Spectral gap of a quantum graph with nine vertices and eleven wires

The wires are AD, BE, BI, EF of length 1; AB, CF, CG, EG, FG of length 2; AC, EH of length 3. The Hamiltonian is −d²/dx², with ψ continuous and outgoing slopes that add up to zero at each vertex, so λ₁ = 0. Bound the gap λ₂. Which wire's length matters most?

Bounds are rounded outwards (lower ones down, upper ones up). Percentages and ratios come from the printed bounds.

Cutting AD, BI or EH disconnects the graph, so rearrangement compares it only with an interval of the same length 20 (Nicaise): λ₂ ≥ π²/400 ≥ 0.0246.

From above, take ψ linear on each wire, with A = −6, B = −1, C = −2, D = −7, E = 2, F = 1, G = 1, H = 10, I = −1.

wire | ℓ | ∫ψ′² | ∫ψ | ∫ψ²
AB | 2 | 25/2 | −7 | 86/3
AC | 3 | 16/3 | −12 | 52
AD | 1 | 1 | −13/2 | 127/3
BE | 1 | 9 | 1/2 | 1
BI | 1 | 0 | −1 | 1
CF | 2 | 9/2 | −1 | 2
CG | 2 | 9/2 | −1 | 2
EF | 1 | 1 | 3/2 | 7/3
EG | 2 | 1/2 | 3 | 14/3
EH | 3 | 64/3 | 18 | 124
FG | 2 | 0 | 2 | 2
all | 20 | 179/3 | −7/2 | 262

With its mean removed, λ₂ ≤ (179/3)/(262 − (−7/2)²/20) = 14320/62733 ≤ 0.2283.

On all such functions, ∫ψ′² − 0.21∫ψ² has the diagonal (1.413, 2.22, 0.8433, 0.93, 2.343, 1.65, 1.08, 0.1233, 0.93) and the off-diagonals −1.035 for ℓ = 1, −0.57 for ℓ = 2 and −0.4383 for ℓ = 3. Of its pivots 1.41, 1.99, 0.692, −0.101, 2.49, 2.00, 1.45, 0.044, 0.391, one is negative, so these functions' gap exceeds 0.21. The rest of a general ψ vanishes at the vertices, adds its energy without a cross term, and costs at least π²/9. By Cauchy–Schwarz, 1/λ₂ ≤ 1/0.21 + 9/π², so λ₂ ≥ 0.1762. Dividing the wires into equal elements, the same two arguments give:

length | nodes | lower | upper | width/upper | time
1 | 18 | 0.2006 | 0.2048 | 2.1% | 1 ms
1/2 | 38 | 0.2011 | 0.2023 | 0.59% | 2 ms
1/4 | 78 | 0.20133 | 0.20160 | 0.13% | 5 ms
1/8 | 158 | 0.201372 | 0.201437 | 0.032% | 20 ms

On a wire of length ℓ, a solution of energy k² is fixed by its end values, which allows an exact count. The number of levels below k² is Σ⌊kℓ/π⌋ plus the number of negative Gaussian pivots of the vertex matrix with diagonal Σ cot kℓ and off-diagonals −1/sin kℓ.

Here every kℓ is below π, so only the pivots count.

k | pivots, A to I | count
0.44875 | 3.10, 4.42, 1.44, −0.343, 5.08, 3.95, 2.77, 0.0069, 0.0068 | 1
0.44876 | 3.10, 4.42, 1.44, −0.343, 5.08, 3.95, 2.77, 0.0069, −0.0016 | 2

The count alone gives 0.2013765 ≤ λ₂ ≤ 0.2013856, and its lower bound is 8.2 times the first one.

Shortening a wire cannot lower λ₂. Here each in turn loses a length of 1/2.

wire | trial ψ at its vertices | new λ₂ ≥ | new λ₂ ≤ | change of midpoint
EH | 2, 10 | 0.22801 | 0.22802 | +13%
AB | −6, −1 | 0.21426 | 0.21427 | +6.4%
AC | −6, −2 | 0.21062 | 0.21063 | +4.6%
BE | −1, 2 | 0.21446 | 0.21447 | +6.5%
CF | −2, 1 | 0.20532 | 0.20533 | +2.0%
CG | −2, 1 | 0.20463 | 0.20464 | +1.6%
AD | −6, −7 | 0.21123 | 0.21124 | +4.9%
EF | 2, 1 | 0.20479 | 0.20480 | +1.7%
EG | 2, 1 | 0.20332 | 0.20333 | +0.97%
BI | −1, −1 | 0.20158 | 0.20159 | +0.10%
FG | 1, 1 | 0.20166 | 0.20167 | +0.14%

Among these, the largest rise is 13%, for EH.